The three lowest ³D° levels of C⁴⁺, with the repulsion screened at κ = 1.5

Two electrons move in continuous space around a fixed nucleus of charge 6. In atomic units,
H = p₁²/2 + p₂²/2 − 6/r₁ − 6/r₂ + exp(−1.5r₁₂)/r₁₂.
The ³D° sector has L = 2, odd parity and antisymmetry in the positions of 1 and 2. It has no s orbitals, so its continuum starts at E∞ = −4.5, the 2p energy of C⁵⁺. Enclose its lowest levels E₁ ≤ E₂ ≤ E₃, relative to the binding energies Bₖ = E∞ − Eₖ, taking the bound on E₄ from a homotopy.

Bounds and the final ranges are rounded outwards (lower ends down, upper ends up), but Ritz values along the path to the nearest. Gaps, shortfalls and margins come from the printed numbers, unless stated otherwise.

The start. Dropping exp(−1.5r₁₂)/r₁₂ leaves the hydrogenic H(0), whose lowest ³D° levels are at least −6.5000 (2p3d), −5.6250 (2p4d), −5.2200 (2p5d), −5.0000 (2p6d), −4.8674 (2p7d), −4.7813 (2p8d), −4.7223 (2p9d), −4.6800 (2p10d), −4.6488 (2p11d) and −4.6250 (2p12d).

The homotopy. H(t) = H(0) + t × exp(−1.5r₁₂)/r₁₂ increases with t, so a lower bound on a level holds for all later t. Each step picks a t at which level j is still under the known bound ρ on level j + 1, and bounds level j by Temple's inequality, Eⱼ ≥ ⟨H⟩ − σ²/(ρ − ⟨H⟩), for a function of 170 terms with variance σ². It starts from H(0)'s level 5, and rounds each bound down:
t | known | ⟨H(t)⟩ | σ² | new
1 | E₅ ≥ −4.8674 | −4.99221 | 2.91e-6 | E₄ ≥ −4.9923
So the index falls from 5 to 4, and that level's Ritz value at t = 1 is −4.9922.

The lowest Ritz values along the path, in the homotopy's space of 170 terms:
t | E₁ | E₂ | E₃ | E₄
0 | −6.5000 | −5.6250 | −5.2200 | −5.0000
0.25 | −6.4787 | −5.6176 | −5.2164 | −4.9980
0.5 | −6.4582 | −5.6103 | −5.2129 | −4.9960
0.75 | −6.4384 | −5.6033 | −5.2095 | −4.9941
1 | −6.4193 | −5.5964 | −5.2062 | −4.9922

Temple and Lehmann. Take the bound on E₄ as ρ = −4.9923. No level lies between E₃ and ρ, so (H − E₃)(H + 4.9923) ≥ 0. Any ψ with ⟨H⟩ < −4.9923 and variance σ² then gives E₃ ≥ ⟨H⟩ − σ²/(−4.9923 − ⟨H⟩). Temple's bound uses the third Rayleigh–Ritz function, and Lehmann's the function that maximizes the right-hand side, among
ψ = [Aw₂P(Ω) + Aw₁P(Ω − 2)] exp(−3r₁ − r₂) + Aw₂P(Ω − 2) exp(−4.5r₁ − 4.5r₂) − (1 ↔ 2),
where wⱼ = xⱼ + iyⱼ, A = w₁z₂ − z₁w₂, and each P(n) is any polynomial of degree n in r₁, r₂, r₁₂ (absent for n < 0). The table gives the Ritz upper bound, that function's variance, the two lower bounds, and the gap from Lehmann to Ritz.
Ω | terms | Ritz | σ² | Temple | Lehmann | gap/B₃ | seconds
1 | 4 | −2.53 | 2.19 | – | – | – | 0.05
2 | 12 | −5.178 | 0.0197 | −5.29 | −5.217 | 0.055 | 0.2
3 | 28 | −5.2040 | 0.00584 | −5.232 | −5.2132 | 0.013 | 0.4
4 | 55 | −5.20610 | 4.36e-4 | −5.2082 | −5.20660 | 7.1e-4 | 0.6
5 | 96 | −5.206162 | 6.64e-5 | −5.20648 | −5.206250 | 1.2e-4 | 1
6 | 154 | −5.206164 | 9.42e-6 | −5.206209 | −5.206186 | 3.1e-5 | 2
Up to Ω = 1 the Ritz value exceeds −4.9923, so no lower bound is given. Interval arithmetic certifies −5.206186 ≤ E₃ ≤ −5.206164, and the upper bound gives the scale B₃ ≈ 0.7062.

A certificate of 10 terms:
ψ = (1 − 0.792r₂ + 0.016r₁₂ + 0.148r₂² − 0.00659r₂r₁₂ − 0.00376r₂³ + 0.000292r₂r₁₂²) Aw₂ exp(−3r₁ − r₂) + (0.0228 − 0.0057r₂) Aw₁ exp(−3r₁ − r₂) + (0.652r₁₂) Aw₂ exp(−4.5r₁ − 4.5r₂) − (1 ↔ 2)
has ⟨H⟩ ≈ −5.18937 and σ² ≈ 0.00492. Subtracting 0.00492/0.19707 gives E₃ ≥ −5.2144, which is 0.012 B₃ short of the upper bound. Refitting without each term in turn, with unrounded coefficients, multiplies the shortfall by 1.6, 1.4, 1.1, 1.2, 1.1, 1.0, 1.0, 1.2, 1.1, 1.2.

Uncertified moments of three trial functions for E₃, where a cusp is the mean logarithmic slope of ψ/A at contact:
function | Ritz, Ω = 2 | Lehmann, Ω = 2 | Ritz, Ω = 6
⟨r₁⟩ = ⟨r₂⟩ | 3.979 | 4.019 | 3.349
⟨r₁₂⟩ | 7.178 | 7.256 | 5.935
⟨1/r₁₂⟩ | 0.1722 | 0.1621 | 0.2256
cusp in r₁ (Kato's value: −3) | −3.008 | −3.000 | −2.999

Level 2. The lower bound on E₃, rounded down, now serves as ρ = −5.207, with
ψ = [Aw₂P(Ω) + Aw₁P(Ω − 2)] exp(−3r₁ − 1.6r₂) + Aw₂P(Ω − 2) exp(−4.5r₁ − 4.5r₂) − (1 ↔ 2).
Ω | terms | Ritz | σ² | Temple | Lehmann | gap/B₂ | seconds
1 | 4 | −5.57 | 0.0401 | −5.69 | −5.69 | 0.11 | 0.06
2 | 12 | −5.5961 | 0.00265 | −5.6030 | −5.6020 | 0.0054 | 0.2
3 | 28 | −5.5963 | 8.27e-4 | −5.5985 | −5.5978 | 0.0014 | 0.3
4 | 55 | −5.596346 | 1.35e-4 | −5.59670 | −5.59660 | 2.3e-4 | 0.7
5 | 96 | −5.5963508 | 1.74e-5 | −5.596396 | −5.596382 | 2.8e-5 | 2
6 | 154 | −5.5963513 | 1.76e-6 | −5.5963559 | −5.5963545 | 2.9e-6 | 3
So −5.5963545 ≤ E₂ ≤ −5.5963513, and the upper bound gives the scale B₂ ≈ 1.096.

A certificate of 9 terms:
ψ = (1 − 0.29r₂ + 0.098r₁₂ − 0.1r₂² − 0.032r₁₂² − 0.014r₂²r₁₂ + 0.012r₂r₁₂²) Aw₂ exp(−3r₁ − 1.6r₂) + (0.018) Aw₁ exp(−3r₁ − 1.6r₂) + (0.25r₁₂) Aw₂ exp(−4.5r₁ − 4.5r₂) − (1 ↔ 2)
has ⟨H⟩ ≈ −5.59619 and σ² ≈ 0.00113. Subtracting 0.00113/0.38919 gives E₂ ≥ −5.5991, which is 0.0025 B₂ short of the upper bound. Refitted without each term in turn, the shortfall grows by factors of 27, 3.1, 3.2, 3.2, 2.3, 1.5, 1.7, 1.4, 1.2.

What mattered for E₂. With the space at Ω = 5 restricted in one way at a time, the unrounded bounds lie this far from the unrounded Ritz value at Ω = 6, in units of B₂:
restriction | terms | Ritz above | Lehmann below
full space | 96 | 4.1e-7 | 2.8e-5
without exp(−4.5r₁ − 4.5r₂) | 76 | 3.8e-6 | 1.7e-4
no r₁₂ in P | 41 | 3.5e-4 | 0.0023
even powers of r₁₂ in P | 60 | 8.1e-5 | 0.0019
P linear in r₁₂ | 68 | 1.9e-5 | 8.4e-4
P quadratic in r₁₂ | 84 | 1.5e-6 | 1.2e-4
only the factor Aw₂ | 76 | 4.5e-7 | 2.9e-5

Level 1. The lower bound on E₂, rounded down, now serves as ρ = −5.597, with
ψ = [Aw₂P(Ω) + Aw₁P(Ω − 2)] exp(−3r₁ − 2.2r₂) + Aw₂P(Ω − 2) exp(−4.5r₁ − 4.5r₂) − (1 ↔ 2).
Ω | terms | Ritz | σ² | Temple | Lehmann | gap/B₁ | seconds
0 | 1 | −6.372 | 0.115 | −6.53 | −6.53 | 0.082 | 0.03
1 | 4 | −6.41829 | 0.00779 | −6.4278 | −6.4255 | 0.0038 | 0.06
2 | 12 | −6.41928 | 0.00113 | −6.4207 | −6.4204 | 5.8e-4 | 0.2
3 | 28 | −6.41933 | 2.00e-4 | −6.41958 | −6.41952 | 9.9e-5 | 0.4
4 | 55 | −6.419342 | 2.88e-5 | −6.419378 | −6.419368 | 1.4e-5 | 0.8
5 | 96 | −6.4193429 | 3.32e-6 | −6.4193470 | −6.4193459 | 1.6e-6 | 2
So −6.4193459 ≤ E₁ ≤ −6.4193429, and the upper bound gives the scale B₁ ≈ 1.919.

A certificate of 8 terms:
ψ = (1 + 0.25r₂ + 0.21r₁₂ + 0.09r₂² − 0.029r₁r₂ + 0.028r₁r₁₂ − 0.077r₁₂² + 0.0092r₁₂³) Aw₂ exp(−3r₁ − 2.2r₂) − (1 ↔ 2)
has ⟨H⟩ ≈ −6.419269 and σ² ≈ 3.35e-4. Subtracting 3.35e-4/0.822269 gives E₁ ≥ −6.41968, which is 1.8e-4 B₁ short of the upper bound. Refitted without each term in turn, the shortfall grows by factors of 330, 8.6, 16, 5.1, 2.1, 2.2, 7.0, 3.1.

Where the slack in E₁ is. By quadrature, each range of the larger distance holds these shares of the Ritz function's probability and variance:
max(r₁, r₂) | probability at Ω = 4 | σ² at Ω = 2 | σ² at Ω = 4
below 0.3 | < 0.1% | 0.5% | 0.2%
0.3 to 0.8 | 1.8% | 34.2% | 20.5%
0.8 to 2 | 61.7% | 55.1% | 68.8%
2 to 5 | 36.5% | 10.1% | 10.0%
above 5 | < 0.1% | 0.1% | 0.5%

What the starting level buys:
start at t = 0 | steps in t | E₄ ≥ | margin over E₃'s upper bound, in B₃
E₄ ≥ −5 | none | −5 | 0.29
E₅ ≥ −4.8674 | 1 | −4.9923 | 0.30
E₆ ≥ −4.7813 | 1, 1 | −4.9923 | 0.30
E₇ ≥ −4.7223 | 1, 1, 1 | −4.9923 | 0.30
E₈ ≥ −4.68 | 1, 1, 1, 1 | −4.9923 | 0.30
E₉ ≥ −4.6488 | 1, 1, 1, 1, 1 | −4.9923 | 0.30
E₁₀ ≥ −4.625 | 1, 1, 1, 1, 1, 1 | −4.9923 | 0.30

What follows. One unit of energy is about 27.211 eV, and the approximate values come from the lower ends. The last 2 columns show how far each lower bound falls short of the best upper one, divided by that level's scale.
k | Bₖ | ≈ Bₖ in eV | H(0) | Lehmann
1 | 1.9193429 to 1.9193459 | 52.2 | 0.042 | 1.6e-6
2 | 1.0963513 to 1.0963545 | 29.8 | 0.026 | 2.9e-6
3 | 0.706164 to 0.706186 | 19.2 | 0.020 | 3.1e-5
The fourth ³D° level is bound by at most 0.50.